Consistent marginals for the spin-1 XXZ chain with a field along x and a three-spin term

Each site n ∈ ℤ has a spin Sₙ of length 1 (ħ = 1), and

H = Σₙ [SˣₙSˣₙ₊₁ + SʸₙSʸₙ₊₁ + 1.5 SᶻₙSᶻₙ₊₁ − Sˣₙ + SˣₙSᶻₙ₊₁Sˣₙ₊₂ + SʸₙSᶻₙ₊₁Sʸₙ₊₂].

Bound the ground-state energy per site, e, by requiring a cluster's density matrix to look translation invariant.

Gaps and percentages come from the printed, rounded numbers, unless stated otherwise.

On S₁S₂S₃, sharing each term equally among its copies gives

K = (1/2) (Sˣ₁Sˣ₂ + Sʸ₁Sʸ₂ + Sˣ₂Sˣ₃ + Sʸ₂Sʸ₃) + (3/4) (Sᶻ₁Sᶻ₂ + Sᶻ₂Sᶻ₃) − (1/3) (Sˣ₁ + Sˣ₂ + Sˣ₃) + Sˣ₁Sᶻ₂Sˣ₃ + Sʸ₁Sᶻ₂Sʸ₃,

whose translates add up to H. The lowest of the 27 levels of K is −2.4702. So e ≥ −2.471 (bounds are verified and rounded outwards). Averaged over translations, the true state has the same reduced density matrix (marginal) on S₁S₂ and S₂S₃, and minimizing ⟨K⟩ under that condition raises the bound to −2.057. To see what matters, each row below requires one more operator to have the same mean on all its copies in the cluster. Each was picked for its gain and simplicity, from up to 13 tried at that step. Any last rows that gained almost nothing are left out.

operator | copies' means in the previous optimal density matrix | e ≥ | part of the full gain so far | lost if only this row is dropped (from unrounded values)
Sˣₙ | 0.77, −0.31, 0.77 | −2.243 | 55% | 30%
(Sᶻₙ)² | 0.48, 0.83, 0.48 | −2.123 | 84% | 14%
Sᶻₙ(Sᶻₙ₊₁)² | −0.34, 0.25 | −2.095 | 91% | 3%
Sᶻₙ | −0.115, −0.187, −0.122 | −2.083 | 94% | 4%
(Sᶻₙ)²Sᶻₙ₊₁ | −0.027, −0.077 | −2.074 | 96% | 2%
SᶻₙSˣₙ₊₁ | −0.15, −0.24 | −2.069 | 97% | 1%

The multipliers of these conditions add terms that cancel between translates. Rounded, they give the certificate

K′ = 0.5 (Sˣ₁Sˣ₂ + Sʸ₁Sʸ₂) + 0.5 (Sˣ₂Sˣ₃ + Sʸ₂Sʸ₃) + 0.75 Sᶻ₁Sᶻ₂ + 0.75 Sᶻ₂Sᶻ₃ − 0.2 Sˣ₁ − 0.62 Sˣ₂ − 0.18 Sˣ₃ + Sˣ₁Sᶻ₂Sˣ₃ + Sʸ₁Sᶻ₂Sʸ₃ − 0.12 (Sᶻ₁)² + 0.24 (Sᶻ₂)² − 0.12 (Sᶻ₃)² − 0.36 Sᶻ₁(Sᶻ₂)² + 0.36 Sᶻ₂(Sᶻ₃)² + 0.26 Sᶻ₁ − 0.52 Sᶻ₂ + 0.26 Sᶻ₃ + 0.28 (Sᶻ₁)²Sᶻ₂ − 0.28 (Sᶻ₂)²Sᶻ₃ + 0.1 Sᶻ₁Sˣ₂ − 0.1 Sᶻ₂Sˣ₃.

The lowest of the 27 levels of K′ is −2.0730. So e ≥ −2.073. The last row's −2.069 uses the multipliers before rounding, and the full −2.057 uses all the conditions, in separate certificates.

Matrix-product states of bond dimension χ give e ≤ −1.869 (χ = 2), −1.877 (χ = 4) and −1.879 (χ = 8 to 32). The best product state found has −1.682, so the correlation energy is about 0.197. The table's three lower bounds impose no condition, equal means for the terms of H, and equal marginals. The gap from the third to −1.879 is given relative to the correlation energy.

cluster | states | no condition | terms of H | marginals | gap | time
S₁S₂S₃ | 27 | −2.471 | −2.243 | −2.057 | 90% | 0.03 s
S₁…S₄ | 81 | −2.027 | −1.985 | −1.943 | 32% | 0.1 s

Hence −1.943 ≤ e ≤ −1.879. The lower bound comes from the marginals on S₁…S₄, by a separate certificate that is not printed. On S₁…S₄, operators outside H close 40% of the gap left at −1.985.

uncertified mean (a selection) | optimum on 3 spins | on 4 | trial state
SˣₙSˣₙ₊₁ + SʸₙSʸₙ₊₁ | −0.780 | −0.651 | −0.474
SᶻₙSᶻₙ₊₁ | −0.470 | −0.552 | −0.677
Sˣₙ | 0.192 | 0.212 | 0.219
SˣₙSᶻₙ₊₁Sˣₙ₊₂ + SʸₙSᶻₙ₊₁Sʸₙ₊₂ | −0.379 | −0.253 | −0.171
(Sᶻₙ)² | 0.725 | 0.758 | 0.832
Sᶻₙ(Sᶻₙ₊₁)² | −0.050 | −0.022 | −0.017
Sᶻₙ | −0.167 | −0.145 | −0.101
(Sᶻₙ)²Sᶻₙ₊₁ | −0.050 | −0.022 | −0.017

The optimum has entropy 0.95 bits on S₁S₂S₃ but 1.71 on S₁S₂, a drop that no translation-invariant state can have. On S₁…S₄ the drop is 1.4 bits.

With coefficient g on O = SˣₙSᶻₙ₊₁Sˣₙ₊₂ + SʸₙSᶻₙ₊₁Sʸₙ₊₂, equal marginals within S₁…S₄ and freshly optimized trial states with χ ≤ 16 give:

g | e ≥ | e ≤ | product state | gap | ⟨O⟩ at the optimum | in the trial state
0.25 | −1.846 | −1.814 | −1.604 | 15% | −0.031 | −0.025
0.5 | −1.860 | −1.824 | −1.617 | 17% | −0.078 | −0.058
1 | −1.943 | −1.879 | −1.682 | 32% | −0.253 | −0.171
1.5 | −2.101 | −1.996 | −1.802 | 54% | −0.363 | −0.291
2 | −2.297 | −2.163 | −1.962 | 67% | −0.416 | −0.369